A conformal image of the disc, of degree 9

The region is the image of |z| < 1 under f = z + z²/16 + z⁵/10 − z⁶/48 + z⁹/72. Bound the lowest eigenvalue λ of the continuum −∇² with a hard wall.

Bounds are rounded outwards (lower ones down, upper ones up). Gaps and percentages come from the printed bounds.

Here f′ = 1 + z/8 + z⁴/2 − z⁵/8 + z⁸/8, and 1/8 + 1/2 + 1/8 + 1/8 ≤ 1, so Re f′ > 0 and f is one-to-one. Pulled back to the disc, with z = r exp(iθ), the problem is −∇²ψ = λ|f′|²ψ. The area is π(1 + 1/128 + 1/20 + 1/384 + 1/576) ≤ 1.06216π, so with j = 2.4048255…, Faber–Krahn gives λ ≥ j²/1.06216 ≥ 5.444. The trial state 1 − r² gives λ ≤ 1/(1/6 + 1/1536 + 1/840 + 1/21504 + 1/63360) ≤ 5.933. The torsion function solves −∇²w₁ = |f′|² term by term:

source | term of w₁ | ∫source×w₁/π
1 | (1 − r²)/4 | 0.12787
r²/64 | (1 − r⁴)/1024 | 0.00067
r⁸/4 | (1 − r¹⁰)/400 | 0.00216
r¹⁰/64 | (1 − r¹²)/9216 | 0.00010
r¹⁶/64 | (1 − r¹⁸)/20736 | 0.00005
r/4 × cos θ | (r − r³)/32 × cos θ | 0.00060
−r⁹/8 × cos θ | −(r − r¹¹)/960 × cos θ | −0.00004
r⁵/8 × cos 3θ | (r³ − r⁷)/320 × cos 3θ | 0.00001
−r¹³/32 × cos 3θ | −(r³ − r¹⁵)/6912 × cos 3θ | −9×10⁻⁷
r⁴ × cos 4θ | (r⁴ − r⁶)/20 × cos 4θ | 0.00085
−r⁶/32 × cos 4θ | −(r⁴ − r⁸)/1536 × cos 4θ | −0.00002
r¹²/8 × cos 4θ | (r⁴ − r¹⁴)/1440 × cos 4θ | 0.00004
−r⁵/4 × cos 5θ | −(r⁵ − r⁷)/96 × cos 5θ | 0.00003
r⁹/32 × cos 7θ | (r⁷ − r¹¹)/2304 × cos 7θ | 1×10⁻⁷
r⁸/4 × cos 8θ | (r⁸ − r¹⁰)/144 × cos 8θ | 0.00001

The last column adds up to m₁ ≤ 0.13233. The disc with the same torsional rigidity πm₁ has a lower level (Kohler-Jobin), so λ ≥ j²/√(8m₁) ≥ 5.6207. Iterate −∇²wₙ₊₁ = |f′|²wₙ exactly, with mₙ = ∫|f′|²wₙ/π and m₀ = area/π. Then wₙ has the energy m₂ₙ₋₁/m₂ₙ, an upper bound, and the variance m₂ₙ₋₂/m₂ₙ − (m₂ₙ₋₁/m₂ₙ)². From below, Payne–Rayner's (∫ψ)² ≥ (4π/λ)∫ψ² gives λ²ⁿ⁺¹ ≥ 4/m₂ₙ, and Temple can use λ₂ ≥ 10.8, twice Faber–Krahn's bound (Krahn–Szegő).

n | m₂ₙ₋₁ | m₂ₙ | variance | Payne–Rayner | Temple | upper | Temple's gap/upper | time so far
1 | 0.1323261 | 0.02226554 | 12.384 | 5.6425 | 3.393 | 5.944 | 43% | 5 ms
2 | 0.003876413 | 0.0006787708 | 0.19 | 5.6763 | 5.673 | 5.711 | 0.67% | 50 ms
3 | 0.0001189822 | 2.086082×10⁻⁵ | 0.0068 | 5.6842 | 5.7022 | 5.70363 | 0.025% | 0.2 s

The best mixtures of the first two, three and four iterates put λ in [5.686, 5.705], [5.703291, 5.703336] and [5.703333, 5.703334]. Against the last upper bound, Faber–Krahn is 4.5% too low, and Kohler-Jobin 1.4%.